The double occupancy of C1 in divinylamine from energy bounds alone

Divinylamine, C₄H₇N, is the planar all-trans zigzag CH₂–CH–NH–CH–CH₂, numbered 1 to 5 in that order. Its chain bonds lie in the yz plane at ±30° to +y, with the even atoms towards +z, and all its angles are 120°. Its bonds, and their symmetric copies, are C1–C2 = 1.35, C2–N3 = 1.39, C–H = 1.09 and N–H = 1.01 Å. Ĥ is the Coulomb Hamiltonian of 6 π electrons (32 more are frozen) in 5 orbitals: π₁² π₂² π₃² of Hartree–Fock (RHF) in cc-pVDZ, and the 2 virtual π combinations closest to the STO-3G space. Its rounded integrals define a finite-basis problem, not the continuum one. Energies are in mEh, with totals counted from E(RHF) = −209.957 Eh. The Fock levels are π₁ −544 (58% on N3), π₂ −378 (26% each on C1 and C5), π₃ −279, π₄ 274 (26% each on C2 and C4) and π₅ 342 (27% each on C2 and C4). Percentages are uncertified weights of orbitals on atoms and, below, of vectors in excitations i → a of the RHF determinant (only the largest are listed).

ψ is the lowest of 28 ¹A₁ states (in C₂v), and A is the double occupancy of C1, n↑n↓ in its atomic π orbital, averaged over its C₂v images. Operators are projected on these states. Atomic orbitals are the valence STO-3G functions, projected on the active orbitals and Löwdin-orthogonalized. Enclose ⟨A⟩ in ψ from the concavity of the lowest energy of Ĥ + λA, using a sharp floor under the second level and these trial states, found anew at each λ in fixed orbitals: Ritz vectors in the Hartree–Fock determinant's Krylov spaces. Bounds are rounded outwards. Widths are taken from the printed bounds; other table entries, intermediate steps and diagnostics use unrounded values.

As exceptions, the worked example's bounds on ⟨A⟩, its δ, each λ* and ratios quoted in the text come from the printed numbers. The Ritz bound U is rounded up, and Temple's L down.

The RHF value is 0.345. A's spectrum lies between A₋ = 0 and A₊ = 1. With ψ as a trial state, the lowest ¹A₁ level of Ĥ + λ(A − 0.35) obeys E₀(λ) ≤ E₀(0) + λ(⟨A⟩ − 0.35). So ⟨A⟩ is enclosed by a Ritz bound U ≥ E₀(0) and Temple's L = E − σ²/(β − E) ≤ E₀(±λ), where E and σ are a trial state's mean energy and spread. β is the second level (at λ = 0, 36% π₃ → π₅) rounded down, and is proved by an untimed Cholesky factorization after lifting the lowest state. λ is in mEh.

Krylov 4 (4 functions) has U = −48.195. At λ = 50, L = −53.7679 − 12.500²/(319 + 53.7679) ≈ −54.188, so ⟨A⟩ ≥ 0.35 + (−54.188 + 48.195)/50 ≈ 0.230. At λ = −50, L = −43.5125 − 8.3407²/(343 + 43.5125) ≈ −43.693, so ⟨A⟩ ≤ 0.35 + (−48.195 + 43.693)/50 ≈ 0.260.
λ | E | σ | β | L | ⟨A⟩
−200 | −35.296 | 6.78 | 368 | −35.410 | ≤ 0.287
−100 | −39.771 | 6.41 | 353 | −39.876 | ≤ 0.267
−50 | −43.513 | 8.34 | 343 | −43.693 | ≤ 0.260
−20 | −46.212 | 9.64 | 336 | −46.456 | ≤ 0.264
−10 | −47.186 | 10.1 | 334 | −47.453 | ≤ 0.276
0 | −48.195 | 10.5 | 331 | −48.487 | –
10 | −49.240 | 10.9 | 329 | −49.556 | ≥ 0.213
20 | −50.321 | 11.3 | 326 | −50.662 | ≥ 0.226
50 | −53.768 | 12.5 | 319 | −54.188 | ≥ 0.230
100 | −60.175 | 14.2 | 305 | −60.728 | ≥ 0.224
200 | −75.266 | 16.8 | 276 | −76.067 | ≥ 0.210

Summed over excited states, the uncertified curvature −E₀″(0) is χ = 2×0.232²/452 (47% π₃ → π₅) + 2×0.130²/531 (50% π₂ → π₄) + 2×0.0843²/689 (43% π₃² → π₄²) + 2×0.0645²/855 (36% π₂² → π₄²) + … ≈ 0.000357. If the uncertainty δ = U − L(0) = 0.292 and χ stayed constant, ±λ would give a width of 2δ/λ + χλ, which is least, 0.029, at λ* = √(0.584/0.000357) ≈ 40. Of the actual 0.030, rounding aside, about 60% comes from curvature, 24% from the errors of L and the rest from the error of U. Upper bounds E cannot replace L: doing so at λ = ±2 would claim [0.24691, 0.24762], and miss the true 0.24632.

For each trial space, trying round λ in a range set by λ*, the excitation gap and A's spread, and with the width in units of 0.0992, the distance from RHF's 0.3455 to the uncertified true 0.2463:
trial | dimension | ms each | δ | λ* | best λ tried | lower | upper | width
RHF | 1 | <0.1 | 110 | 790 | 200, −500 | A₋ | 0.6 | 6.0
Krylov 2 | 2 | 0.2 | 12 | 260 | ±200 | 0.10 | 0.33 | 2.3
Krylov 4 | 4 | 0.3 | 0.29 | 40 | ±50 | 0.230 | 0.260 | 0.30
Krylov 6 | 6 | 0.4 | 0.0068 | 6.2 | ±5 | 0.2440 | 0.2486 | 0.046
Krylov 8 | 8 | 0.4 | 7.8×10⁻⁵ | 0.66 | ±0.5 | 0.24607 | 0.24657 | 0.0050

From Krylov 4 to Krylov 8, δ shrinks 3700-fold and the width 60-fold. The RHF value, 0.345496, is first excluded by Krylov 2, and Krylov 8 proves that correlation in this space lowers ⟨A⟩ by 0.09892 to 0.09943.

Varying C2–N3, with new orbitals but λ kept near its best value above, Krylov 8 gives:
C2–N3 | RHF value | β − U | δ | λ | lower | upper
1.20 Å | 0.399 | 365 | 0.00037 | ±1 | 0.3066 | 0.3078
1.39 Å | 0.345 | 379 | 7.8×10⁻⁵ | ±0.5 | 0.24607 | 0.24657
1.50 Å | 0.321 | 392 | 6.2×10⁻⁵ | ±0.5 | 0.22056 | 0.22098
1.70 Å | 0.29 | 407 | 2.8×10⁻⁵ | ±0.5 | 0.18943 | 0.18969

So ⟨A⟩ falls at each step from 1.20 Å to 1.70 Å.